Closed-form bounds for a C₂₂H₁₆ hydrocarbon with four hexagons in the Hubbard model

The molecule is C₂₂H₁₆, with the SMILES C=Cc1ccc2cc3c(ccc4ccc(C=C)cc43)cc2c1. Its 22 carbons, numbered in that order, have one π orbital each, and the 25 bonds are 1–2–…–17, 18–19, 20–21–22, 3–22, 6–21, 8–19, 9–20, 12–19 and 15–18. The Hamiltonian is H = −t Σ hᵢⱼ + U Σ nᵢ↑nᵢ↓, where hᵢⱼ = Σσ (c†ᵢσ cⱼσ + h.c.) hops along a bond. Here t = 1 and U = 6, so energies are in units of t.

We bracket E₀, the lowest energy of this finite lattice model with 22 π electrons, from the bond graph and its spectrum. Working figures are rounded, while bounds come from interval arithmetic.

Bounds are rounded outwards (lower ones down, upper ones up), and working figures to the nearest. Gaps and percentages come from the printed bounds.

The graph is bipartite, with the 11 atoms 1, 3, 5, 7, 9, 11, 13, 15, 17, 19 and 21 on one sublattice and 11 on the other, so by Lieb's theorem the ground state has spin 0. Its adjacency matrix A has no zero eigenvalues, and the eigenvalues are ±x, where y = x² solves y¹¹ − 25y¹⁰ + 264y⁹ − … − 49 = 0. So x = 2.5011, 2.2485, 1.9328, 1.6633, 1.4537, 1.3643, 1.1199, 0.8898, 0.8026, 0.5941 and 0.4109. Dropping the repulsion gives E₀ ≥ −2Σx ≥ −29.962.

At half filling the repulsion equals 3Σ(nᵢ − 1)². Give each atom all of its repulsion and half of each hop. Its d neighbours act as one orbital with hopping √d/2, so that star's lowest energy is 1.5 − √(2.25 + d). With two of degree 1, 12 of degree 2 and eight of degree 3, E₀ ≥ −2×0.3028 − 12×0.5616 − 8×0.7913 = −13.6752.

Langer and Mattis's bound splits H − 33 by spin, into two copies of Tσ + 1.5Σsᵢ(nᵢσ − ½), where Tσ is one spin's hopping and sᵢ = 2nᵢ,−σ − 1 = ±1 is conserved. With s the diagonal matrix of those signs, each is at least −½tr√(A² + 2.25 − 1.5(As + sA)). Changing sign on one sublattice reverses only the last term, so by concavity it can be dropped:
E₀ ≥ 33 − tr√(A² + 2.25) ≈ 33 − 2(2.9164 + 2.7029 + 2.4466 + 2.2398 + 2.0888 + 2.0276 + 1.8719 + 1.7441 + 1.7012 + 1.6134 + 1.5553) = −12.8160, and the certified bound is E₀ ≥ −12.817.

For upper bounds, let the two spins fill the negative levels of −A with opposite staggered potentials ±Δ. At Δ = 2.6, with ω = √(x² + Δ²), each eigenvalue ±x contributes −x²/ω to the hopping energy and Δ/ω to the total staggered moment.

x | eigenvalues | ω | x²/ω | Δ/ω
2.5011 | 2 | 3.608 | 1.734 | 0.721
2.2485 | 2 | 3.437 | 1.471 | 0.756
1.9328 | 2 | 3.240 | 1.153 | 0.802
1.6633 | 2 | 3.087 | 0.896 | 0.842
1.4537 | 2 | 2.979 | 0.709 | 0.873
1.3643 | 2 | 2.936 | 0.634 | 0.886
1.1199 | 2 | 2.831 | 0.443 | 0.918
0.8898 | 2 | 2.748 | 0.288 | 0.946
0.8026 | 2 | 2.721 | 0.237 | 0.956
0.5941 | 2 | 2.667 | 0.132 | 0.975
0.4109 | 2 | 2.632 | 0.064 | 0.988

The hopping energy is −15.522, and the moment per atom is m = 0.8785. Each atom's double occupancy is (1 − mᵢ²)/4, and uneven moments only lower the total, so this spin-density wave's repulsion is at most 33(1 − m²) ≈ 7.532, and E₀ ≤ −7.989. A self-consistent unrestricted determinant reaches −8.018, with |n↑ − n↓| = 0.94 (1, 17), 0.89 (2, 4, 5, 7, 10, 11, 13, 14, 16, 18, 20, 22) and 0.84 (3, 6, 8, 9, 12, 15, 19, 21) on the atoms in brackets.

A product of singlets puts the six-electron ground state on the hexagons {3, 4, 5, 6, 21, 22} and {12, 13, 14, 15, 18, 19} (at most −2.6485 each) and the two-electron one on 1–2, 7–8, 9–20, 10–11 and 16–17 (3 − √13 = −0.6056 each). The other eight bonds average to zero, so E₀ ≤ −8.324.

With the product of singlets, −12.817 ≤ E₀ ≤ −8.324, a gap of 54% of that state's binding energy from separate atoms. Redoing the closed-form constructions at other U, with Δ retuned (to 0, the free determinant, for U ≤ 2), gives:

U | E₀ ≥ | ≤ spin-density wave | ≤ product of singlets | gap to the best of these
0.5 | −27.379 | −27.211 | −23.378 | 0.62%
1 | −25.114 | −24.461 | −21.009 | 2.7%
2 | −21.388 | −18.961 | −16.999 | 13%
4 | −16.188 | −11.441 | −11.479 | 41%
8 | −10.505 | −6.100 | −6.456 | 63%
16 | −5.919 | −3.105 | −3.351 | 77%